A two-dimensional donor in a half disc: hypervirial bounds

In effective atomic units, H = −½∇² − 1/r acts in the 2D continuum region r < 5, 0 < φ < π, with ψ = 0 at r = 5 and ψ = 0 on the flat part of the boundary. Use moments of the density to locate E, the lowest level with the angular factor sin φ, and its force on the wall at r = R = 5, meaning −∂E/∂R at fixed potential. Levels are counted within that sector.

Bounds, including intermediate ones, are rounded outwards (lower ones down, upper ones up), and the e at which the search starts is rounded down. Gaps come from the printed numbers.

With r = 5x and e = 50E, u = √r × (radial function) obeys −u″ + Qu = eu, where Q = (3/4)/x² − 10/x. Let ∫u² dx = 1 and w = u′(1)². For g(0) = 0, the commutator with g∂ + ∂g gives ⟨Dg⟩ = g(1)w, where Dg = ½g‴ + 2(e − Q)g′ − Q′g. So
  g = x: w = 2e + 10⟨1/x⟩
  g = x²: w = 4e⟨x⟩ − (3/2)⟨1/x⟩ + 30
  g = x³: w = 6e⟨x²⟩ + 50⟨x⟩
  g = x⁴: w = 8e⟨x³⟩ + (15/2)⟨x⟩ + 70⟨x²⟩
  g = x⁵: w = 10e⟨x⁴⟩ + 24⟨x²⟩ + 90⟨x³⟩
  g = x⁶: w = 12e⟨x⁵⟩ + (105/2)⟨x³⟩ + 110⟨x⁴⟩
  g = x⁷: w = 14e⟨x⁶⟩ + 96⟨x⁴⟩ + 130⟨x⁵⟩
  g = x⁸: w = 16e⟨x⁷⟩ + (315/2)⟨x⁵⟩ + 150⟨x⁶⟩
If Dg > 0 inside and g(1) ≤ 0, the two sides have opposite signs, so no level has that e. Dg is linear in e, so checking two energies excludes all between. The windows below are placed knowing the levels, from local-energy bounds.

Removing the wall at r = 5 lowers every level, to the Coulomb level n = 1 + 1/2 = 3/2, so E ≥ −1²/(2·1.5²) ≥ −0.2223. The search therefore starts at e = −12.

g = 9x + 59x² − 575x³ + 1485x⁴ − 1786x⁵ + 1050x⁶ − 242x⁷ has g(1) = 0 and
  x·Dg = e(18x + 236x² − 3450x³ + 11880x⁴ − 17860x⁵ + 12600x⁶ − 3388x⁷) + 3/2 + 1770x − (35225/2)x² + 61086x³ − 105615x⁴ + 92268x⁵ − 31460x⁶.
At e = −12 that is 3/2 + 1554x − (40889/2)x² + 102486x³ − 248175x⁴ + 306588x⁵ − 182660x⁶ + 40656x⁷, which stays above 1.3 on 0 < x < 1, coming closest near x = 0.24.
At e = −11.5 that is 3/2 + 1563x − (40653/2)x² + 100761x³ − 242235x⁴ + 297658x⁵ − 176360x⁶ + 38962x⁷, which stays above 0.0067 on 0 < x < 1, coming closest near x = 0.25.
This excludes −12 ≤ e ≤ −11.5.

g = 12x + 80x² − 1259x³ + 4395x⁴ − 7432x⁵ + 6952x⁶ − 3484x⁷ + 736x⁸ has g(1) = 0 and
  x·Dg = e(24x + 320x² − 7554x³ + 35160x⁴ − 74320x⁵ + 83424x⁶ − 48776x⁷ + 11776x⁸) + 2400x − (59975/2)x² + 129282x³ − 303900x⁴ + 430256x⁵ − 337000x⁶ + 110400x⁷.
At e = −11.5 that is 2124x − (67335/2)x² + 216153x³ − 708240x⁴ + 1284936x⁵ − 1296376x⁶ + 671324x⁷ − 135424x⁸, which stays above 0.47x on 0 < x < 1, coming closest near x = 0.76.
At e = −10 that is 2160x − (66375/2)x² + 204822x³ − 655500x⁴ + 1173456x⁵ − 1171240x⁶ + 598160x⁷ − 117760x⁸, which stays above 0.24x on 0 < x < 1, coming closest near x = 0.50.
This excludes −11.5 ≤ e ≤ −10.

g = x − 25x² + 142x³ − 328x⁴ + 366x⁵ − 198x⁶ + 42x⁷ has g(1) = 0 and
  x·Dg = e(2x − 100x² + 852x³ − 2624x⁴ + 3660x⁵ − 2376x⁶ + 588x⁷) + 95/2 − 750x + 4640x² − 14176x³ + 22545x⁴ − 17748x⁵ + 5460x⁶.
At e = 0 that is 95/2 − 750x + 4640x² − 14176x³ + 22545x⁴ − 17748x⁵ + 5460x⁶, which stays above 0.11 on 0 < x < 1, coming closest near x = 0.47.
At e = 3 that is 95/2 − 744x + 4340x² − 11620x³ + 14673x⁴ − 6768x⁵ − 1668x⁶ + 1764x⁷, which stays above 0.44 on 0 < x < 1, coming closest near x = 0.58.
This excludes 0 ≤ e ≤ 3.

Local-energy bounds show that the lowest level is the only one between e = −10 and 0, with the next Δ ≈ 30.6 higher. For each degree of g, linear programs extend chains of excluded windows inwards from those two values until the steps become small, each aimed part of the way to the known level and checked exactly. On what is left, any g with g(1) = 1 puts w between the extremes of Dg.
degree | new windows | e ≥ | e ≤ | gap/Δ | w ≥ | w ≤ | seconds
4 | 0 | −10 | 0 | 0.33 | 6 | 27 | 0.06
6 | 3 | −10.0 | −2.2 | 0.25 | 8 | 22 | 0.1
8 | 10 | −9.9 | −8.2 | 0.056 | 8.8 | 11.0 | 0.3
10 | 15 | −9.17 | −8.72 | 0.015 | 9.66 | 10.28 | 0.4
12 | 16 | −9.04 | −8.80 | 0.0078 | 9.83 | 10.16 | 0.6
14 | 9 | −8.97 | −8.83 | 0.0046 | 9.93 | 10.12 | 0.5
16 | 8 | −8.906 | −8.853 | 0.0017 | 10.017 | 10.089 | 0.6
The best of these give −0.1782 ≤ E ≤ −0.1770, and the force w/(2R³) = w/250 lies between 0.04006 and 0.04036.

The eigenfunction has e ≈ −8.86, ⟨1/x⟩ ≈ 2.780, ⟨x⟩ ≈ 0.4443 and ⟨x²⟩ ≈ 0.2283 (uncertified), so the first relation reads w ≈ −17.72 + 27.80 ≈ 10.1.